Order of two Bloch levels at Γ in a body-centred cubic lattice with space group I4₁32

A particle in the infinite continuum has H = −∇² + V, with

V = 0.1 C₁ − 0.2 C₂
C₁ = sin(x + y) + sin(x − y) + cyclic
C₂ = sin 2x cos y sin z + cyclic

Lengths are in units of a/2π and energies of (2πħ/a)²/2m, for a cube of side a. Reciprocal vectors G = (h, j, l) have integer entries with h + j + l even, and |G|² = h² + j² + l².

At Bloch vector k = (0, 0, 0), sector A is odd under (x, y, z) → (z + 3π/2, y + π/2, −x + π/2) and (z + π/2, −y + π/2, x + 3π/2). Sector B is even under (y + π/2, −x + π/2, z + 3π/2), and odd under (−y + π/2, −x + π/2, −z + π/2). Bound their lowest levels, E_A and E_B, and Δ = E_B − E_A. “+ cyclic” adds the two images, under x → y → z → x, of all the terms before it in its sum.

Bounds are rounded outwards (lower ones down, upper ones up). Percentages, and bounds on Δ for this V, come from the printed numbers.

Term by term V ≥ −(0.1×6 + 0.2×3) = −1.2, and subdividing the cell proves V ≥ v = −0.601.

Sector A has symmetrized waves of kinetic energy 2, 4, 4, …, of which 13 are needed.

function | kinetic energy t | mean square
f₁ = sin x cos y − sin y cos z | 2 | 1/2
f₂ = cos 2x + cos 2z | 4 | 1
f₃ = cos 2y | 4 | 1/2
f₄ = sin 2x cos y sin z − cos x sin y sin 2z | 6 | 1/4
f₅ = cos 2x sin y cos z + sin x cos y cos 2z | 6 | 1/4
f₆ = cos x cos 2y sin z | 6 | 1/8
f₇ = cos 2x cos 2y − cos 2y cos 2z | 8 | 1/2
f₈ = cos 3x sin z + cos x sin 3z | 10 | 1/2
f₉ = sin x cos 3y + sin 3y cos z | 10 | 1/2
f₁₀ = cos 3x cos 2y sin z − cos x cos 2y sin 3z | 14 | 1/4
f₁₁ = sin 2x cos 3y sin z + cos x sin 3y sin 2z | 14 | 1/4
f₁₂ = cos 2x sin 3y cos z − sin x cos 3y cos 2z | 14 | 1/4
f₁₃ = sin x sin 4y cos z | 18 | 1/8

C₁f₁ = −(1/2) f₂ + f₃ + f₄ − (1/2) f₇
C₂f₁ = −(1/4) f₁ − (1/4) f₅ + (1/2) f₆ − (1/4) f₈ + (1/4) f₉ − (1/4) f₁₀ − (1/4) f₁₂
Vf₁ = 0.05 f₁ − 0.05 f₂ + 0.1 f₃ + 0.1 f₄ + 0.05 f₅ − 0.1 f₆ − 0.05 f₇ + 0.05 f₈ − 0.05 f₉ + 0.05 f₁₀ + 0.05 f₁₂
C₁f₃ = f₁ + 2 f₆ + f₉
C₂f₃ = (1/2) f₄ + (1/2) f₁₁ + (1/2) f₁₃
Vf₃ = 0.1 f₁ − 0.1 f₄ + 0.2 f₆ + 0.1 f₉ − 0.1 f₁₁ − 0.1 f₁₃

So f₁ has energy θ = 2 + 0.05 = 2.05, and squared couplings (after normalization) w₂ = 0.05²×2 = 0.005, w₃ = 0.1² = 0.01, w₄ = 0.1²/2 = 0.005, w₅ = 0.05²/2 = 0.00125, w₆ = 0.1²/4 = 0.0025, w₇ = 0.05² = 0.0025, w₈ = 0.05² = 0.0025, w₉ = 0.05² = 0.0025, w₁₀ = 0.05²/2 = 0.00125 and w₁₂ = 0.05²/2 = 0.00125. Orthogonal to f₁ and f₃, H ≥ t + v ≥ 4 − 0.601 = 3.399. So E = 2.0368 is a lower bound if the Schur complement of H − E on f₁ and f₃ is nonnegative. Each other function lowers that by at most the product of its couplings over t + v − E, which leaves 1/2 × [[a, b], [b, c]], with
a = 0.0132 − 0.005/1.3622 − 0.00875/3.3622 − 0.0025/5.3622 − 0.005/7.3622 − 0.0025/11.3622 ≥ 0.00556
c = 1.9632 − 0.015/3.3622 − 0.01/7.3622 − 0.005/11.3622 − 0.0025/15.3622 ≥ 1.95677
|b| = |0.1 + 0.01/3.3622 + 0.005/7.3622| ≤ 0.10366
As a > 0 and ac ≥ b², E_A ≥ 2.0368. From above, f₁ + u f₃ has energy (2.05 + 0.2 u + 4 u²)/(1 + u²), and u = −0.051 gives E_A ≤ 2.0449.

Sector B starts at t = 2, 6, 6, …, of which 15 are needed.

function | t | mean square
g₁ = cos x cos z − sin y sin z | 2 | 1/2
g₂ = cos 2x sin y sin z + cos x cos 2y cos z | 6 | 1/4
g₃ = sin 2x cos y cos z − sin x sin 2y sin z | 6 | 1/4
g₄ = cos x sin y cos 2z | 6 | 1/8
g₅ = cos 2x sin 2z + cos 2y sin 2z | 8 | 1/2
g₆ = cos x cos 3z + sin y sin 3z | 10 | 1/2
g₇ = sin 2x sin 2y cos 2z | 12 | 1/8
g₈ = sin 3x sin 2y sin z + sin 2x cos 3y cos z | 14 | 1/4
g₉ = sin 3x cos y sin 2z + sin x cos 3y sin 2z | 14 | 1/4
g₁₀ = cos 2x sin y sin 3z − cos x cos 2y cos 3z | 14 | 1/4
g₁₁ = sin 2x cos y cos 3z + sin x sin 2y sin 3z | 14 | 1/4
g₁₂ = sin 4z | 16 | 1/2
g₁₃ = cos 2x sin 4z − cos 2y sin 4z | 20 | 1/2
g₁₄ = sin 3x sin 2y sin 3z − sin 2x cos 3y cos 3z | 22 | 1/4
g₁₅ = cos 2x cos 2y sin 4z | 24 | 1/8

C₁g₁ = g₃ + 2 g₄ + (1/2) g₅
C₂g₁ = −(1/4) g₁ + (1/4) g₂ + (1/4) g₆ + (1/2) g₇ + (1/4) g₉ + (1/4) g₁₀
Vg₁ = 0.05 g₁ − 0.05 g₂ + 0.1 g₃ + 0.2 g₄ + 0.05 g₅ − 0.05 g₆ − 0.1 g₇ − 0.05 g₉ − 0.05 g₁₀
C₁g₄ = (1/2) g₁ − (1/2) g₂ + (1/2) g₆ + (1/2) g₇ + (1/2) g₁₀
C₂g₄ = (1/8) g₃ − (1/8) g₈ + (1/8) g₁₁ + (1/8) g₁₂ + (1/8) g₁₃ + (1/8) g₁₄ − (1/8) g₁₅
Vg₄ = 0.05 g₁ − 0.05 g₂ − 0.025 g₃ + 0.05 g₆ + 0.05 g₇ + 0.025 g₈ + 0.05 g₁₀ − 0.025 g₁₁ − 0.025 g₁₂ − 0.025 g₁₃ − 0.025 g₁₄ + 0.025 g₁₅

Here θ = 2 + 0.05 = 2.05, and w₂ = 0.05²/2 = 0.00125, w₃ = 0.1²/2 = 0.005, w₄ = 0.2²/4 = 0.01, w₅ = 0.05² = 0.0025, w₆ = 0.05² = 0.0025, w₇ = 0.1²/4 = 0.0025, w₉ = 0.05²/2 = 0.00125 and w₁₀ = 0.05²/2 = 0.00125. Keeping g₁ and g₄, with E = 2.0442 below 6 − 0.601:
a = 0.0058 − 0.00625/3.3548 − 0.0025/5.3548 − 0.0025/7.3548 − 0.0025/9.3548 − 0.0025/11.3548 ≥ 0.00264
c = 0.98895 − 0.0015625/3.3548 − 0.0025/7.3548 − 0.000625/9.3548 − 0.001875/11.3548 − 0.000625/13.3548 − 0.000625/17.3548 − 0.0003125/19.3548 − (1/6400)/21.3548 ≥ 0.9878
|b| = |0.05 + 0.0025/7.3548 + 0.00125/9.3548 + 0.00125/11.3548| ≤ 0.05059
As a > 0 and ac ≥ b², E_B ≥ 2.0442. From above, g₁ + u g₄ has energy (2.05 + 0.1 u + 1.5 u²)/(1 + 0.25 u²), and u = −0.051 gives E_B ≤ 2.0475.

So far −0.0007 ≤ Δ ≤ 0.0107, which leaves the order open. Now let P project on a sector's n functions of least kinetic energy, listed above or not. Ritz's upper bound ignores the rest. Schur's lower bound keeps the couplings to them, but lowers V to −0.601 among them. Aronszajn's lowers W = V + 0.601 ≥ 0 to WP(PWP)⁻¹PW, and also bounds the second level, which Temple's inequality needs.

sector | n | Ritz (upper) | Schur | Aronszajn | Temple | (upper − best lower)/splitting | time
A | 1 | 2.050 | 2.035 | 2.035 | 2.024 | 239% | 5 ms
A | 3 | 2.0424 | 2.0377 | 2.0378 | 2.0315 | 73% | 5 ms
A | 7 | 2.0394 | 2.0382 | 2.0382 | 2.0348 | 19% | 4 ms
A | 17 | 2.0383131 | 2.0383110 | 2.0383110 | 2.0382966 | 0.033% | 6 ms
A | 40 | 2.03831115 | 2.03831113 | 2.03831113 | 2.03831099 | 0.00032% | 8 ms
B | 1 | 2.0500 | 2.0438 | 2.0439 | 2.0421 | 97% | 4 ms
B | 4 | 2.0459 | 2.0444 | 2.0444 | 2.0430 | 24% | 4 ms
B | 9 | 2.04483 | 2.04457 | 2.04457 | 2.04410 | 4.1% | 5 ms
B | 20 | 2.04459071 | 2.04459002 | 2.04459002 | 2.04458734 | 0.011% | 6 ms
B | 44 | 2.04459005 | 2.04459004 | 2.04459004 | 2.04458999 | 0.00016% | 10 ms

Hence 0.00627889 ≤ Δ ≤ 0.00627892, and A is lower. Among all the levels at this k (uncertified), E_A is shared by bands 6 and 7 and E_B is shared by bands 8 to 10.

First-order perturbation theory gives Δ = 0, missing the splitting. Second order gives 2.05 − 0.015/2 − 0.00875/4 − 0.0025/6 − 0.005/8 − 0.0025/12 ≈ 2.03906 for A, which is provably too high, by about 12% of |Δ|. For B it gives 2.05 − 0.01625/4 − 0.0025/6 − 0.0025/8 − 0.0025/10 − 0.0025/12 ≈ 2.04475, which is provably too high, by about 2.5% of |Δ|.

With λV in place of V, the two unrounded second-order sums predict Δ ≈ 0.0056875 λ².

λ | predicted | certified Δ
−1 | 0.00569 | [0.00512, 0.00513]
0.25 | 0.000355 | [0.000364, 0.000365]
0.5 | 0.00142 | [0.00149, 0.00150]
1 | 0.00569 | [0.00627, 0.00628]
2 | 0.0228 | [0.0275, 0.0276]
4 | 0.0910 | [0.127, 0.128]